Quantum Max Cut on a graph with 9 vertices and 16 edges

On 9 qubits, hᵢⱼ = (1 − SWAPᵢⱼ)/2 projects on a singlet. Bound the top eigenvalue λ of Σ hᵢⱼ over the 16 edges 1–2, 1–4, 1–6, 2–3, 2–5, 3–4, 3–8, 4–5, 5–6, 5–7, 5–8, 5–9, 6–7, 6–9, 7–8, 8–9.

Bounds are rounded outwards (lower ones down, upper ones up). Percentages come from the printed bounds, and the share of λ that the matching achieves is rounded down.

Any state's score bounds λ from below. A maximum cut, {1,3,5,7,9} | {2,4,6,8}, misses 5–7, 5–9, and scores 14/2 as a product state. Singlets on the matching 1–4, 3–8, 5–9, 6–7 leave 1/4 on the other edges, and score 4 + 12/4 = 7.

From above, a star of d edges has Σh ≤ (d+1)/2, so the positive parts of 2⟨h⟩ − 1 form a fractional matching. Its dual, yᵢ + yⱼ ≥ 1 with y = 1/2 on every vertex, gives λ ≤ (16 + 4.5)/2 = 10.25.

Squares of Hermitian operators are nonnegative, and expand by h² = h and {hᵢⱼ, hᵢₖ} = (hᵢⱼ + hᵢₖ − hⱼₖ)/2. Images are under the 8 symmetries generated by (2 4), (7 9) and (1 3)(6 8).
  (2 − (h₁₂ + h₁₄ + h₁₆))² = 4 − 2(h₁₂ + h₁₄ + h₁₆) − 0.5(h₂₄ + h₂₆ + h₄₆), weight 171, 2 images
  (2 − (h₁₂ + h₂₃ + h₂₅))² = 4 − 2(h₁₂ + h₂₃ + h₂₅) − 0.5(h₁₃ + h₁₅ + h₃₅), weight 292, 2 images
  (10 − 3(h₂₅ + h₄₅) − 2(h₅₆ + h₅₈) − 4(h₅₇ + h₅₉))² ≤ 100 − 28.5(h₂₅ + h₄₅) − 20(h₅₆ + h₅₈) − 36(h₅₇ + h₅₉) − 4(h₆₇ + h₆₉ + h₇₈ + h₈₉) (non-edges dropped), weight 12
  (8 − 3(h₁₆ + h₅₆) − 4(h₆₇ + h₆₉))² = 64 − 22.5(h₁₆ + h₅₆) − 28(h₆₇ + h₆₉) − 4.5h₁₅ − 6(h₁₇ + h₁₉ + h₅₇ + h₅₉) − 8h₇₉, weight 26, 2 images
  (8 − 5h₅₇ − 4(h₆₇ + h₇₈))² = 64 − 35h₅₇ − 30(h₆₇ + h₇₈) − 10(h₅₆ + h₅₈) − 8h₆₈, weight 5, 2 images
The weighted sum is ≥ 0, with constant 2×171×4 + 2×292×4 + 12×100 + 2×26×64 + 2×5×64 = 8872. Dropping non-edges, each coefficient of −h should reach 926:
  1–2, 1–4, 2–3, 3–4: 171×2 + 292×2 = 926
  1–6, 3–8: 171×2 + 26×22.5 = 927
  2–5, 4–5: 292×2 + 12×28.5 = 926
  5–6, 5–8: 12×20 + 26×22.5 + 2×5×10 = 925, short by 1 each
  5–7, 5–9: 12×36 + 2×26×6 + 5×35 = 919, short by 7 each
  6–7, 6–9, 7–8, 8–9: 12×4 + 26×28 + 5×30 = 926
Since h ≤ 1, λ ≤ (8872 + 16)/926 < 9.5983.

Diagonalization certifies 8.91764 ≤ λ ≤ 8.91765. Measured from the lower end, the stars are 15% off and these squares 7.6%. At level k of a hierarchy, a semidefinite program finds the best sum of squares of degree-k polynomials in Paulis or swaps:
  Pauli level 1 (15 moments): λ ≤ 13.0907, 47% off
  swap level 1 (110 moments): λ ≤ 9.0690, 1.7% off
  Pauli level 2 (110 moments, 0.1 s): λ ≤ 8.9820, 0.72% off
  swap level 1 plus products of two edges (275 moments, 0.4 s): λ ≤ 8.91765, <0.001% off

Uncertified ⟨h⟩ at swap level 1 (in brackets, the top eigenstate), for one edge of each symmetry class: 0.66 (0.65) on 1–2, 0.61 (0.59) on 1–6, 0.64 (0.67) on 2–5, 0.44 (0.51) on 5–6, 0.29 (0.15) on 5–7, 0.61 (0.62) on 6–7. The relaxation puts 12.129 on the 36 pairs within {1…9}, where a total spin ≥ 1/2 allows (9 − 1)(9 + 3)/8 = 12. That constraint alone gives 9.0467, closing 15% of the gap.

Total spin 9/2 scores 0. For each lower total spin S, the top eigenvalue, and its bound from swap level 1 with ⟨hS²⟩ = S(S+1)⟨h⟩ imposed:
  S = 7/2, irrep [8,1], dimension 9 − 1 = 8: x/2 ≈ 3.714, where x⁴ − 19x³ + 126x² − 335x + 279 = 0; bound 3.714
  S = 5/2, irrep [7,2], dimension 36 − 9 = 27: 6.162; bound 6.270
  S = 3/2, irrep [6,3], dimension 84 − 36 = 48: 7.982; bound 8.124
  S = 1/2, irrep [5,4], dimension 126 − 84 = 42: 8.918; bound 9.035
Only S = 1/2 has a bound reaching λ.

By the printed squares alone, the matching achieves 7/9.5983 ≥ 72.9% of λ.